Eleven impenetrable particles of unequal masses

Point particles of masses 1, 1, 6, 6, 3, 6, 1, 3, 1, 3 and 6 keep that order in a hard box of length 1. H = −Σ(1/mᵢ)∂ᵢ², and ψ vanishes at every contact, so this is a billiard in an 11-simplex. Bound its ground energy E, in units of π².

Bounds are rounded outwards (lower ones down, upper ones up). Percentages come from the printed bounds.

Equal masses m are free fermions with E = 506/m, and adding mass lowers E, so 253/3 ≤ E ≤ 506.

Let s₀, …, s₁₁ be the gaps. Their product φ is positive, and its local energy Hφ/φ, whose minimum is a lower bound (Barta), is 2/(s₀s₁) + 2/(s₁s₂) + 1/(3s₂s₃) + 1/(3s₃s₄) + 2/(3s₄s₅) + 1/(3s₅s₆) + 2/(s₆s₇) + 2/(3s₇s₈) + 2/(s₈s₉) + 2/(3s₉s₁₀) + 1/(3s₁₀s₁₁). Apply AM–GM with the weights (8, 7, 3, 3, 5, 2, 8, 3, 8, 3, 4)/54. The resulting monomial is least at s = (8, 15, 10, 6, 8, 7, 10, 11, 11, 11, 7, 4)/108, so π²E ≥ 8×54³/(4⁴·6⁶·7²¹·8⁴⁰·9⁶·10²⁰·11³³·12²·15²⁰·18⁶·24⁴)^(1/54), or E ≥ 140.3.

Dropping the kinetic energy of every (k + 1)-th particle turns it into a wall that may stand anywhere. A block between walls costs e/length², and by Hölder the blocks together cost at least (Σ∛e)³. Unequal blocks are triangles and tetrahedra, certified by finite elements. Their e and all cube roots are rounded down.

k | frozen particles | blocks' masses and e | cost
1 | 1, 3, 5, 7, 9, 11 | (1) 1; (6) 1/6; (6) 1/6; (3) 1/3; (3) 1/3 | (1 + 0.550 + 0.550 + 0.693 + 0.693)³ ≥ 42.36
1 | 2, 4, 6, 8, 10 | (1) 1; (6) 1/6; (3) 1/3; (1) 1; (1) 1; (6) 1/6 | (1 + 0.550 + 0.693 + 1 + 1 + 0.550)³ ≥ 110.1
2 | 1, 4, 7, 10 | (1, 6) 2.475; (3, 6) 1.214; (3, 1) 3.111; (6) 1/6 | (1.352 + 1.066 + 1.459 + 0.550)³ ≥ 86.76
2 | 2, 5, 8, 11 | (1) 1; (6, 6) 5/6; (6, 1) 2.475; (1, 3) 3.111 | (1 + 0.941 + 1.352 + 1.459)³ ≥ 107.3
2 | 3, 6, 9 | (1, 1) 5; (6, 3) 1.214; (1, 3) 3.111; (3, 6) 1.214 | (1.709 + 1.066 + 1.459 + 1.066)³ ≥ 148.8
3 | 1, 5, 9 | (1, 6, 6) 5.220; (6, 1, 3) 5.925; (3, 6) 1.214 | (1.734 + 1.809 + 1.066)³ ≥ 97.90
3 | 2, 6, 10 | (1) 1; (6, 6, 3) 3.054; (1, 3, 1) 10.83; (6) 1/6 | (1 + 1.450 + 2.212 + 0.550)³ ≥ 141.5
3 | 3, 7, 11 | (1, 1) 5; (6, 3, 6) 2.964; (3, 1, 3) 7.028 | (1.709 + 1.436 + 1.915)³ ≥ 129.5
3 | 4, 8 | (1, 1, 6) 8.718; (3, 6, 1) 6.416; (1, 3, 6) 6.090 | (2.058 + 1.858 + 1.826)³ ≥ 189.3

Each particle moves in k of its k + 1 rows, so E ≥ 42.36 + 110.1 ≥ 152.4, E ≥ (86.76 + 107.3 + 148.8)/2 ≥ 171.4 and E ≥ (97.90 + 141.5 + 129.5 + 189.3)/3 ≥ 186.0. From above, try Πsᵃ, with a power a for each gap.

gap | adjacent Σ1/m | a | Σ(1/m)/(2a − 1) | mean s
s₀ | 1 | 3/2 | 1/2 | 4/48.5 = 0.082
s₁ | 1 + 1 = 2 | 2 | 2/3 | 5/48.5 = 0.103
s₂ | 1 + 1/6 = 7/6 | 7/4 | 7/15 | 4.5/48.5 = 0.093
s₃ | 1/6 + 1/6 = 1/3 | 5/4 | 2/9 | 3.5/48.5 = 0.072
s₄ | 1/6 + 1/3 = 1/2 | 5/4 | 1/3 | 3.5/48.5 = 0.072
s₅ | 1/3 + 1/6 = 1/2 | 5/4 | 1/3 | 3.5/48.5 = 0.072
s₆ | 1/6 + 1 = 7/6 | 7/4 | 7/15 | 4.5/48.5 = 0.093
s₇ | 1 + 1/3 = 4/3 | 7/4 | 8/15 | 4.5/48.5 = 0.093
s₈ | 1/3 + 1 = 4/3 | 7/4 | 8/15 | 4.5/48.5 = 0.093
s₉ | 1 + 1/3 = 4/3 | 7/4 | 8/15 | 4.5/48.5 = 0.093
s₁₀ | 1/3 + 1/6 = 1/2 | 5/4 | 1/3 | 3.5/48.5 = 0.072
s₁₁ | 1/6 | 1 | 1/6 | 3/48.5 = 0.062

With Σ(2a + 1) = 48.5 and the fourth column's sum, Dirichlet's integral gives π²E ≤ 47.5×46.5×(229/45)/4. A polynomial factor improves on it:

degree | terms | E ≤ | excess over 189.3 | time
0 | 1 | 284.8 | 50% | 5 ms
1 | 12 | 278.5 | 47% | 6 ms
2 | 78 | 257.7 | 36% | 20 ms
3 | 364 | 250.8 | 32% | 0.4 s

So 189.3 ≤ E ≤ 250.8, where the lower bound is the cost of freezing particles 4 and 8, since each row is a bound by itself. The last trial state has the mean gaps (0.087, 0.111, 0.094, 0.063, 0.070, 0.070, 0.093, 0.097, 0.097, 0.097, 0.070, 0.051).